Building Bazley's bound for ¹Σ⁺, ³Σ⁺ and ³Π in OLi⁹⁺ at R = 0.6 bohr

Two electrons move in the continuum around fixed nuclei: O and Li are a distance R apart, where R = 0.6. In atomic units Ĥ = h₁ + h₂ + 1/r₁₂, with h = −∇²/2 − 8/r_O − 3/r_Li. Energies omit the nuclear repulsion, 24/0.6 = 40. The point group is C∞v, of whose rotations about the z axis only multiples of 45° are used to sort the states. In each of the sectors ¹Σ⁺ (totally symmetric), ³Σ⁺ and ³Π (transforming like x), the levels are E₀ ≤ E₁ ≤ …, with each multiplet counted once. Which configurations carry the lower bound on E₀?

Bounds are rounded outwards (lower ones down, upper ones up). Gaps and percentages come from the printed numbers.

The states of h below −3 are counted by the eigenvalues above 1 of its Birman–Schwinger kernel. Expanding that in 1300 Sturmians, with a bound on the rest, shows that eigenvalue number 31 is at most 0.944, so there are only 30: 10×σ + 6×π + 3×δ + φ. Gaussian orbitals |i⟩ approximate those, and 6×σ + 3×π + δ more, marked °, allow for correlation. Bounds on their residuals prove h ≥ Σ eᵢ|i⟩⟨i| − 3(1 − P), where P projects on all 44. These are the main ones used below, with their radius about the centre of charge, their mean inverse distance from each kind of centre (which shows where they sit) and their e:

orbital | √⟨r²⟩ | ⟨1/r_O⟩ | ⟨1/r_Li⟩ | e
1σ | 0.266 | 7.98 | 1.70 | −37.056
2σ | 0.528 | 2.15 | 3.66 | −16.504
1π | 0.619 | 2.15 | 1.50 | −12.183
3σ | 0.793 | 2.13 | 1.05 | −11.035
4σ | 0.87 | 1.56 | 1.80 | −7.784
5σ | 1.2 | 1.07 | 1.33 | −6.899
2π | 1.0 | 1.22 | 1.29 | −6.850
3π | 1.4 | 1.03 | 0.83 | −5.821
6σ | 1.6 | 1.01 | 0.65 | −5.369
7σ | 1.8 | 0.81 | 0.90 | −4.202
9σ | 2.2 | 0.62 | 0.72 | −3.829
5π | 2.0 | 0.68 | 0.71 | −3.820
6π | 2.5 | 0.60 | 0.52 | −3.395
10σ | 2.7 | 0.59 | 0.43 | −3.180
11σ° | 1.4 | 1.48 | 1.59 | −1.961
7π° | 1.4 | 1.78 | 1.09 | −1.005
12σ° | 1.4 | 1.78 | 1.83 | −0.829
9π° | 0.46 | 5.06 | 1.77 | 10.650
16σ° | 0.40 | 12.29 | 1.68 | 26.254

Without repulsion a configuration has its bare energy, the sum of its e. A state with an electron outside P is only known to lie above −37.056 − 3 = −40.056, a ceiling on every bound from these orbitals. Bazley's projection restores part of the repulsion: by Cauchy–Schwarz, 1/r₁₂ is at least the operator that is (Q r₁₂ Q)⁻¹ on a set Q of configurations and 0 elsewhere, so that replacement lowers every level. A bound is set either by an eigenvalue of the matrix inside Q or by something left outside. Q starts from the lowest configuration. Each later step adds the lowest one outside if that holds the bound down, and otherwise the one that gains most at that step. The first few give a certificate: with their bare energies D on a diagonal and a rounded matrix M ≥ Q r₁₂ Q, completing squares in D + M⁻¹ − x leaves as many negative ones as there are eigenvalues below x. That is done with the exact M⁻¹ and shown rounded, without terms under 0.0005, and rounding M and x can leave it a little below the table's row for the same configurations. The conclusions use each table's last row, and not these short certificates.

¹Σ⁺ has 16·17/2 (σ⊗σ) + 9·10/2 (π⊗π) + 4·5/2 (δ⊗δ) + 1·2/2 (φ⊗φ) = 192 configurations. From above, 128 correlated Gaussians give −69.2749, which leaves 4.8371 to recover from bare (1σ)².

added to Q | its bare energy | bound set by | E₀ ≥ | recovered
(1σ)² | −37.056 − 37.056 = −74.112 | Q's matrix | −70.473 | 75.2%
1σ 3σ | −37.056 − 11.035 = −48.091 | Q's matrix | −70.390 | 76.9%
1σ 16σ° | −37.056 + 26.254 = −10.802 | Q's matrix | −70.295 | 78.9%
1σ 2σ | −37.056 − 16.504 = −53.560 | Q's matrix | −70.233 | 80.2%
1σ 12σ° | −37.056 − 0.829 = −37.885 | Q's matrix | −70.189 | 81.1%
1σ 6σ | −37.056 − 5.369 = −42.425 | Q's matrix | −70.145 | 82.0%
1σ 10σ | −37.056 − 3.180 = −40.236 | Q's matrix | −70.107 | 82.8%
all 192 |  | Q's matrix | −69.646 | 92.3%

For the first three, with x = −70.301:

rows of M | rows of M⁻¹, to four decimals | diagonal of D + M⁻¹ − x
0.275  −0.067  −0.042 | 3.8245  0.4132  0.5724 | 0.0135
−0.067  0.688  −0.049 | 0.4132  1.5144  0.2897 | 23.7244
−0.042  −0.049  0.316 | 0.5724  0.2897  3.2856 | 62.7846

The quadratic form is about 62.785(v₃ + 0.009v₁ + 0.005v₂)² + 23.723(v₂ + 0.017v₁)² + 0.0011v₁². Outside Q nothing is below 1σ 2σ at −53.560, so E₀ ≥ −70.301, against the table's −70.295.

³Σ⁺ has 16·15/2 (σ⊗σ) + 9·8/2 (π⊗π) + 4·3/2 (δ⊗δ) = 162 configurations. From above, 256 correlated Gaussians give −51.7767, which leaves 1.7833 to recover from bare 1σ 2σ.

added to Q | its bare energy | bound set by | E₀ ≥ | recovered
1σ 2σ | −37.056 − 16.504 = −53.560 | Q's matrix | −51.994 | 87.8%
1σ 5σ | −37.056 − 6.899 = −43.955 | Q's matrix | −51.969 | 89.2%
1σ 4σ | −37.056 − 7.784 = −44.840 | Q's matrix | −51.947 | 90.5%
1σ 11σ° | −37.056 − 1.961 = −39.017 | Q's matrix | −51.937 | 91.0%
1σ 7σ | −37.056 − 4.202 = −41.258 | Q's matrix | −51.922 | 91.9%
2σ 3σ | −16.504 − 11.035 = −27.539 | Q's matrix | −51.911 | 92.5%
1σ 9σ | −37.056 − 3.829 = −40.885 | Q's matrix | −51.902 | 93.0%
all 162 |  | Q's matrix | −51.800 | 98.7%

For the first three, with x = −51.952:

rows of M | rows of M⁻¹, to four decimals | diagonal of D + M⁻¹ − x
0.640  −0.117  −0.099 | 1.6147  0.1429  0.1686 | 0.0067
−0.117  1.224  0.083 | 0.1429  0.8349  −0.0628 | 8.8319
−0.099  0.083  0.878 | 0.1686  −0.0628  1.1639 | 8.2759

The quadratic form is about 8.832(v₂ + 0.016v₁ − 0.007v₃)² + 8.275(v₃ + 0.020v₁)² + 0.0009v₁². Outside Q nothing is below 1σ 3σ at −48.091, so E₀ ≥ −51.952, against the table's −51.947.

³Π has 16·9 (σ⊗π) + 9·4 (π⊗δ) + 4·1 (δ⊗φ) = 184 configurations. From above, 256 correlated Gaussians give −47.3692, which leaves 1.8698 to recover from bare 1σ 1π.

added to Q | its bare energy | bound set by | E₀ ≥ | recovered
1σ 1π | −37.056 − 12.183 = −49.239 | Q's matrix | −47.637 | 85.7%
1σ 3π | −37.056 − 5.821 = −42.877 | Q's matrix | −47.590 | 88.2%
1σ 7π° | −37.056 − 1.005 = −38.061 | Q's matrix | −47.571 | 89.2%
1σ 6π | −37.056 − 3.395 = −40.451 | Q's matrix | −47.545 | 90.6%
1σ 9π° | −37.056 + 10.650 = −26.406 | Q's matrix | −47.528 | 91.5%
1σ 2π | −37.056 − 6.850 = −43.906 | Q's matrix | −47.510 | 92.5%
1σ 5π | −37.056 − 3.820 = −40.876 | Q's matrix | −47.497 | 93.2%
all 184 |  | Q's matrix | −47.401 | 98.3%

For the first three, with x = −47.574:

rows of M | rows of M⁻¹, to four decimals | diagonal of D + M⁻¹ − x
0.625  −0.164  −0.072 | 1.6777  0.2305  0.1495 | 0.0127
−0.164  1.308  −0.176 | 0.2305  0.8133  0.1480 | 5.5103
−0.072  −0.176  1.079 | 0.1495  0.1480  0.9609 | 10.4739

The quadratic form is about 10.474(v₃ + 0.014v₁ + 0.014v₂)² + 5.508(v₂ + 0.041v₁)² + 0.0011v₁². Outside Q nothing is below 1σ 2π at −43.906, so E₀ ≥ −47.574, against the table's −47.571.

Taking out of the full Q every configuration with an orbital of one symmetry lowers the bounds by:

orbitals | ¹Σ⁺ | ³Σ⁺ | ³Π
σ | 4.466 (to bare (1σ)²) | 1.760 (to bare 1σ 2σ) | 1.838 (to bare 1σ 1π)
π | 0.134 | 0.016 | 1.838 (to bare 1σ 1π)
δ | 0.001 | under 0.001 | 0.019
φ | under 0.001 | unused | under 0.001

The full bounds took 11 s. In the vector that attains each (uncertified), the slack comes from the projected repulsion and from replacing h by e. Those two parts reach from the unrounded bound up to that vector's own true energy, and so need not add up to the gap to the Gaussians' upper bound. That gap is also given relative to the ionization energy (the ion's ground energy, from a separate trial function, less this level's upper bound: −37.048 + 69.274 = 32.226 for ¹Σ⁺, −37.048 + 51.776 = 14.728 for ³Σ⁺, −37.048 + 47.369 = 10.321 for ³Π).

sector | leading weights | true − projected repulsion | ⟨h₁ + h₂⟩ − bare | gap
¹Σ⁺ | (1σ)² 0.997, 1σ 2σ 0.00092, 1σ 3σ 0.00088 | 4.7362 − 4.3703 = 0.3659 | 0.0221 | 0.3711 (1.2%)
³Σ⁺ | 1σ 2σ 0.997, 1σ 4σ 0.00095, 1σ 5σ 0.00072 | 1.7432 − 1.7303 = 0.0129 | 0.0117 | 0.0233 (0.16%)
³Π | 1σ 1π 0.992, 1σ 3π 0.0037, 1σ 2π 0.0017 | 1.8040 − 1.7822 = 0.0218 | 0.0135 | 0.0318 (0.31%)